Envelope bounds from Coulomb and oscillator tangents

(a) A particle in three dimensions has H = −∇² + V with V = √(r² + 16)/2 (ħ²/2m = 1). E(n, ℓ) is the level with n radial nodes and angular momentum ℓ. Enclose E(0, 1), E(0, 8) and E(1, 2).
(b) As in (a), with V = 2√(r² + 16).
(c) As in (a), with V = 8√(r² + 16).

Bounds are rounded outwards (lower ones down, upper ones up). Percentage gaps come from the rounded numbers as printed.

(a) Here V′ = r/(2√(r² + 16)), and
  (r²V′)′ = r²(r² + 24)/(r² + 16)^(3/2) ≥ 0
  (V′/r)′ = −r/(2(r² + 16)^(3/2)) ≤ 0
So V is convex in −1/r and concave in r². It lies above each tangent A − Z/r, with levels A − Z²/(2n + 2ℓ + 2)², and below each tangent B + ω²r², with levels B + ω(4n + 2ℓ + 3).

E(0, 1). The best Coulomb contact solves r³V′ = 8, near r = 2.99. At r = 3, Z = r²V′ = 27/10 and A = V + rV′ = 17/5, so E ≥ 17/5 − (27/40)² = 4711/1600 > 2.944. For the oscillator r³V′ = 25/2 near 3.38. At r = 7/2, ω² = V′/(2r) = √113/226 and B = V − rV′/2 = 177√113/904, so E ≤ 177√113/904 + 5√(√113/226) < 3.166.

E(0, 8). The best Coulomb contact solves r³V′ = 162, near r = 7.18. At r = 7, Z = r²V′ = 343√65/130 and A = V + rV′ = 57√65/65, so E ≥ 57√65/65 − (343√65/2340)² > 5.673. For the oscillator r³V′ = 361/2 near 7.43. At r = 15/2, ω² = V′/(2r) = 1/34 and B = V − rV′/2 = 353/136, so E ≤ 353/136 + 19√(1/34) < 5.855.

E(1, 2). The best Coulomb contact solves r³V′ = 32, near r = 4.42. At r = 9/2, Z = r²V′ = 729√145/1160 and A = V + rV′ = 113√145/290, so E ≥ 113√145/290 − (729√145/9280)² > 3.797. For the oscillator r³V′ = 121/2 near 5.33. At r = 5, ω² = V′/(2r) = √41/164 and B = V − rV′/2 = 57√41/164, so E ≤ 57√41/164 + 11√(√41/164) < 4.400.

The bounds, and their gap as a share of the state's kinetic energy, are
level | lower | upper | numerical (uncertified) | kinetic energy (uncertified) | gap
E(0, 1) | 2.944 | 3.166 | 3.1438 | 0.530 | 42%
E(0, 8) | 5.673 | 5.855 | 5.8196 | 1.62 | 11%
E(1, 2) | 3.797 | 4.400 | 4.3210 | 1.02 | 59%

(b) Here V′ = 2r/√(r² + 16), and
  (r²V′)′ = 4r²(r² + 24)/(r² + 16)^(3/2) ≥ 0
  (V′/r)′ = −2r/(r² + 16)^(3/2) ≤ 0
So V is convex in −1/r and concave in r².

E(0, 1). The best Coulomb contact solves r³V′ = 8, near r = 2.06. At r = 2, Z = r²V′ = 8√5/5 and A = V + rV′ = 24√5/5, so E ≥ 24√5/5 − (2√5/5)² = 24√5/5 − 4/5 > 9.93. For the oscillator r³V′ = 25/2 near 2.32. At r = 7/3, ω² = V′/(2r) = 3√193/193 and B = V − rV′/2 = 337√193/579, so E ≤ 337√193/579 + 5√(3√193/193) < 10.41.

E(0, 8). The best Coulomb contact solves r³V′ = 162, near r = 4.73. At r = 14/3, Z = r²V′ = 2744√85/765 and A = V + rV′ = 536√85/255, so E ≥ 536√85/255 − (1372√85/6885)² > 16.00. For the oscillator r³V′ = 361/2 near 4.89. At r = 5, ω² = V′/(2r) = √41/41 and B = V − rV′/2 = 57√41/41, so E ≤ 57√41/41 + 19√(√41/41) < 16.42.

E(1, 2). The best Coulomb contact solves r³V′ = 32, near r = 2.99. At r = 3, Z = r²V′ = 54/5 and A = V + rV′ = 68/5, so E ≥ 68/5 − (27/20)² = 4711/400 > 11.77. For the oscillator r³V′ = 121/2 near 3.57. At r = 7/2, ω² = V′/(2r) = 2√113/113 and B = V − rV′/2 = 177√113/226, so E ≤ 177√113/226 + 11√(2√113/113) < 13.10.

The bounds, and their gap as a share of the state's kinetic energy, are
level | lower | upper | numerical (uncertified) | kinetic energy (uncertified) | gap
E(0, 1) | 9.93 | 10.41 | 10.381 | 1.14 | 42%
E(0, 8) | 16.00 | 16.42 | 16.349 | 3.74 | 11%
E(1, 2) | 11.77 | 13.10 | 12.984 | 2.29 | 58%

(c) Here V′ = 8r/√(r² + 16), and
  (r²V′)′ = 16r²(r² + 24)/(r² + 16)^(3/2) ≥ 0
  (V′/r)′ = −8r/(r² + 16)^(3/2) ≤ 0
So V is convex in −1/r and concave in r².

E(0, 1). The best Coulomb contact solves r³V′ = 8, near r = 1.44. At r = 3/2, Z = r²V′ = 54√73/73 and A = V + rV′ = 328√73/73, so E ≥ 328√73/73 − (27√73/146)² > 35.89. For the oscillator r³V′ = 25/2 near 1.61. At r = 3/2, ω² = V′/(2r) = 8√73/73 and B = V − rV′/2 = 274√73/73, so E ≤ 274√73/73 + 5√(8√73/73) < 36.91.

E(0, 8). The best Coulomb contact solves r³V′ = 162, near r = 3.19. At r = 13/4, Z = r²V′ = 2197√17/170 and A = V + rV′ = 1188√17/85, so E ≥ 1188√17/85 − (2197√17/3060)² > 48.86. For the oscillator r³V′ = 361/2 near 3.29. At r = 10/3, ω² = V′/(2r) = 6√61/61 and B = V − rV′/2 = 776√61/183, so E ≤ 776√61/183 + 19√(6√61/61) < 49.78.

E(1, 2). The best Coulomb contact solves r³V′ = 32, near r = 2.06. At r = 2, Z = r²V′ = 32√5/5 and A = V + rV′ = 96√5/5, so E ≥ 96√5/5 − (4√5/5)² = 96√5/5 − 16/5 > 39.73. For the oscillator r³V′ = 121/2 near 2.44. At r = 5/2, ω² = V′/(2r) = 8√89/89 and B = V − rV′/2 = 306√89/89, so E ≤ 306√89/89 + 11√(8√89/89) < 42.57.

The bounds, and their gap as a share of the state's kinetic energy, are
level | lower | upper | numerical (uncertified) | kinetic energy (uncertified) | gap
E(0, 1) | 35.89 | 36.91 | 36.873 | 2.38 | 43%
E(0, 8) | 48.86 | 49.78 | 49.682 | 8.28 | 11%
E(1, 2) | 39.73 | 42.57 | 42.420 | 4.96 | 57%